Weighted Anderson clusters for the spin-(½, 1, 1, ½) Heisenberg tetramerized chain

Each cell n ∈ ℤ has spins aₙ, bₙ, cₙ and dₙ of lengths ½, 1, 1 and ½ (ħ = 1), and

H = Σₙ [aₙ·bₙ + bₙ·cₙ + cₙ·dₙ + 0.25 dₙ·aₙ₊₁].

Bound the ground-state energy per cell, e, by sharing each coupling among its copies in a finite cluster, equally and then optimally.

Gaps and percentage ranges come from the printed, rounded bounds, and the ranges are rounded outwards (lower ends down, upper ends up).

If the translates of K add up to H, then e is at least K's lowest level. All bounds are verified and rounded outwards. On the consecutive sites a₁, b₁, c₁, d₁, a₂ (written a₁…a₂), equal shares give

K = a₁·b₁ + b₁·c₁ + c₁·d₁ + (1/4) d₁·a₂.

The sectors of K begin at −3.4264 for total spin ½ (6 multiplets), −2.537 for 3/2 (7), −0.728 for 5/2 (4) and 2.0625 for 7/2 (1). So e ≥ −3.4264.

On a₁…c₂, equal shares give

K = (1/2) (a₁·b₁ + a₂·b₂ + b₁·c₁ + b₂·c₂) + c₁·d₁ + (1/4) d₁·a₂.

The lowest sectors of K begin at −3.4514 for total spin ½ (30 multiplets), −2.926 for 3/2 (42), −2.175 for 5/2 (34) and −1.089 for 7/2 (18). So e ≥ −3.452.

The lowest multiplet has ⟨a₁·b₁⟩ = −0.98 and ⟨a₂·b₂⟩ = −0.82; ⟨b₁·c₁⟩ = −1.44 and ⟨b₂·c₂⟩ = −1.67. To first order, moving part of a positive coupling to a copy with a higher mean raises the level. Optimizing and rounding gives

K = 0.2 a₁·b₁ + 0.8 a₂·b₂ + 0.6 b₁·c₁ + 0.4 b₂·c₂ + c₁·d₁ + 0.25 d₁·a₂.

The lowest sectors of K begin at −3.4212 for total spin ½, −3.172 for 3/2, −2.458 for 5/2 and −1.383 for 7/2. So e ≥ −3.4212.

Matrix-product states of bond dimension χ give e ≤ −3.334 (χ = 2), −3.376 (χ = 4) and −3.41956 (χ = 8 to 48). For 11 of the 24 clusters tried, picked by their results, the table has the lower bound with equal shares, that level's total spin, and the bound with optimized shares. A gap is the distance to −3.41956 as a fraction of |e| ≈ 3.41956.

cluster | spins | states | equal shares | total spin | gap | optimized | gap | time
a₁…a₂ | 5 | 72 | −3.4264 | ½ | 0.20% | −3.4264 | 0.20% | 0.01 s
d₁…a₃ | 6 | 144 | −3.4240 | 0 | 0.13% | −3.4240 | 0.13% | 0.02 s
a₁…b₂ | 6 | 216 | −3.451 | ½ | 0.92% | −3.4264 | 0.20% | 0.02 s
c₁…d₂ | 6 | 216 | −3.451 | ½ | 0.92% | −3.4264 | 0.20% | 0.02 s
b₁…c₂ | 6 | 324 | −3.442 | 0 | 0.66% | −3.442 | 0.66% | 0.01 s
a₁…c₂ | 7 | 648 | −3.452 | ½ | 0.95% | −3.4212 | 0.048% | 0.04 s
a₁…d₂ | 8 | 1296 | −3.4255 | 0 | 0.17% | −3.4212 | 0.048% | 0.06 s
a₁…a₃ | 9 | 2592 | −3.4230 | ½ | 0.10% | −3.41990 | 0.0099% | 0.09 s
d₁…a₄ | 10 | 5184 | −3.4208 | 0 | 0.036% | −3.41982 | 0.0076% | 0.2 s
c₁…a₄ | 11 | 15552 | −3.439 | 1 | 0.57% | −3.41974 | 0.0053% | 0.8 s
d₁…b₄ | 11 | 15552 | −3.439 | 1 | 0.57% | −3.41974 | 0.0053% | 0.9 s

So −3.41974 ≤ e ≤ −3.41956. The lower bound comes from the row c₁…a₄, by a separate certificate that is not printed. The cluster b₁…c₂, which cuts a₁·b₁ on the left and c₂·d₂ on the right, leaves an optimized gap of 0.02244, which is 5.1 times the 0.00444 of d₁…a₃, which cuts c₁·d₁ on the left and a₃·b₃ on the right. On a₁…a₃ optimizing gains 0.00310. With the rest kept equal, reweighting aₙ·bₙ, bₙ·cₙ and cₙ·dₙ alone recovers 94% of the unrounded gain; dₙ·aₙ₊₁ alone, 43% (separate gains need not add up).

On d₁…b₄, the rounded shares below, listed from left to right, prove e ≥ −3.41987. This cluster's −3.41974 in the table above uses the shares before rounding. At the optimum, some state of the lowest level gives all copies of a term one mean. The means are uncertified.

term | copies' means at equal shares | new shares | common mean at the optimum | trial state
aₙ·bₙ | −0.92, −0.93, −1.00 | 0.36, 0.64, 0 | −0.954 | −0.954
bₙ·cₙ | −1.54, −1.54 | 0.5, 0.5 | −1.501 | −1.501
cₙ·dₙ | −0.93, −0.94 | 0.64, 0.36 | −0.954 | −0.954
dₙ·aₙ₊₁ | −0.10, −0.04, −0.04 | 0.05, 0.15, 0.05 | −0.045 | −0.044

The classical energy is −2.0625, so fluctuations deepen it by 65.7 to 65.9%. Linear spin-wave theory gives −3.2298, above [−3.41974, −3.41956].

With coupling J on dₙ·aₙ₊₁, the cluster a₁…c₂ has these rounded best shares. The upper bounds use χ ≤ 16.

J | equal-share bound | shares of aₙ·bₙ | bₙ·cₙ | e ≥ | e ≤
0.125 | −3.446 | 0.2, 0.8 | 0.6, 0.4 | −3.41590 | −3.41551
0.375 | −3.463 | 0.2, 0.8 | 0.6, 0.4 | −3.4305 | −3.4265
0.5 | −3.479 | 0.2, 0.8 | 0.6, 0.4 | −3.4441 | −3.4367
0.75 | −3.529 | 0.2, 0.8 | 0.6, 0.4 | −3.486 | −3.467